Bounds on the spread of a π₁ hole in ClCHCHCHCHCHCH₂

C₆H₇Cl is the planar all-trans zigzag Cl–CH–CH–CH–CH–CH–CH₂, numbered 1 to 7 in that order. Its chain bonds lie in the yz plane at ±30° to +y, with the even atoms towards +z, and all its angles are 120°. It has Cl1–C2 = 1.73, C2–C3 = 1.35, C3–C4 = 1.45, C4–C5 = 1.36, C5–C6 = 1.46, C6–C7 = 1.35 and C–H = 1.09 Å. Ĥ is the Coulomb Hamiltonian of 8 π electrons (52 more are frozen) in 7 orbitals: π₁² π₂² π₃² π₄² of Hartree–Fock (RHF) in cc-pVDZ, and the 3 virtual π combinations closest to the STO-3G space. Its rounded integrals define a finite-basis problem, not the continuum one. Energies are in eV, with totals counted from E(RHF) = −690.745 Eh. The Fock levels are π₁ −14.00 (53% on Cl1), π₂ −12.57 (26% on C5), π₃ −10.59, π₄ −7.93 (20% each on C2 and C7), π₅ 4.46 (22% each on C2 and C5), π₆ 8.14 and π₇ 10.83. Percentages are uncertified weights of orbitals on atoms and, below, of vectors in excitations i → a of the RHF determinant (only the largest are listed).

ψ is the lowest of 490 ¹A′ states (in Cs). An electron is suddenly removed from π₁. Bound the probability F(t) that the ion is left less than t above ψ, from k Lanczos steps on the normalized hole state. Their diagonal and off-diagonal elements a_k and b_k are fixed by its first 2k energy moments (ψ comes from an untimed, verified diagonalization). Bounds are rounded outwards. Widths are taken from the printed bounds; other table entries, intermediate steps and diagnostics use unrounded values.

The π₁ spin orbital has occupation 0.9892, and its hole spreads over 784 ²A″ states with mean a₁ = 14.215, against Koopmans' 14.00. The variance, b₁² = 2.279², is 42% π₁ π₄ → π₅, 13% π₂ π₃ → π₅ and 8.6% π₂ π₄ → π₆. By Cantelli, F(10) ≤ 2.279²/(2.279² + 4.215²) ≈ 0.227 and F(22) ≥ 7.785²/(2.279² + 7.785²) ≈ 0.921.

With a₂ = 23.130 and b₂ = 5.621, the orthonormal polynomials at t = 16 are p₁ = 1.785/2.279 = 0.7832 and p₂ = (−7.130×0.7832 − 2.279)/5.621 = −1.3989. So a line at 16 can hold at most 1/(1 + 0.7832² + 1.3989²) ≈ 0.281. It does so when the Lanczos matrix is extended to 3×3 with the diagonal element 16 − 5.621×0.7832/(−1.3989) ≈ 19.1, which gives the rounded weights 0.6998 at 13.1, 0.2802 at 16 and 0.0201 at 27.4. By the Chebyshev–Markov–Stieltjes inequalities, its weight below t, without and with that line, encloses the true one: F(16) is in [0.699, 0.980]. No gap is needed.

The chain goes on with (a, b) = (26.8, 7.7), (28.7, 13.5), …, and 32 steps take 12 ms. The table bounds F(t), and its last row the most that any cell of a fine partition of the energy axis can hold:
t | k = 1 | k = 2 | k = 4 | k = 8 | k = 16 | k = 32
10 | [0, 0.227] | [0, 0.051] | [0, 0.008] | [0, 0.005] | [0, 0.001] | [0, 0.001]
12 | [0, 0.515] | [0, 0.236] | [0, 0.080] | [0, 0.058] | [0, 0.014] | [0, 0.002]
13 | [0, 0.779] | [0, 0.629] | [0, 0.475] | [0, 0.399] | [0, 0.332] | [0.013, 0.258]
14 | [0, 0.992] | [0.035, 0.969] | [0.245, 0.931] | [0.345, 0.916] | [0.436, 0.901] | [0.656, 0.857]
15 | [0.105, 1] | [0.459, 0.977] | [0.670, 0.947] | [0.737, 0.932] | [0.794, 0.919] | [0.826, 0.910]
16 | [0.379, 1] | [0.699, 0.980] | [0.786, 0.960] | [0.824, 0.946] | [0.864, 0.930] | [0.896, 0.917]
18 | [0.733, 1] | [0.852, 0.988] | [0.864, 0.982] | [0.885, 0.971] | [0.904, 0.958] | [0.912, 0.946]
22 | [0.921, 1] | [0.927, 1] | [0.944, 0.997] | [0.951, 0.995] | [0.961, 0.991] | [0.968, 0.985]
any one line | ≤ 1 | ≤ 0.96 | ≤ 0.91 | ≤ 0.88 | ≤ 0.75 | ≤ 0.63

Diagonalization (uncertified) finds the main lines 0.22 at 12.93 (51% π₄² → π₅), 0.61 at 13.65 (56% π₁ hole), 0.077 at 15.04 (39% π₄² → π₆) and 0.026 at 17.98 (30% π₂ π₄ → π₅). The widest interval left, at t = 13, is 0.07 eV from the line at 12.93. By k = 32, at least 37% of the π₁ hole is provably outside its strongest line.

For each hole, the same bounds on F at a window's two ends bound the weight in it:
hole | occupation | a₁ | b₁ | k | heaviest Ritz line | window | weight in it
π₁ | 0.989 | 14.22 | 2.28 | 32 | 0.543 at 13.71 | 12 to 16 | [0.895, 0.917]
π₂ | 0.979 | 12.95 | 2.44 | 32 | 0.831 at 12.10 | 10 to 14 | [0.847, 0.869]
π₃ | 0.971 | 11.15 | 2.26 | 32 | 0.889 at 10.54 | 9 to 13 | [0.892, 0.943]
π₄ | 0.949 | 8.80 | 2.43 | 32 | 0.954 at 8.31 | 6 to 10 | [0.953, 0.954]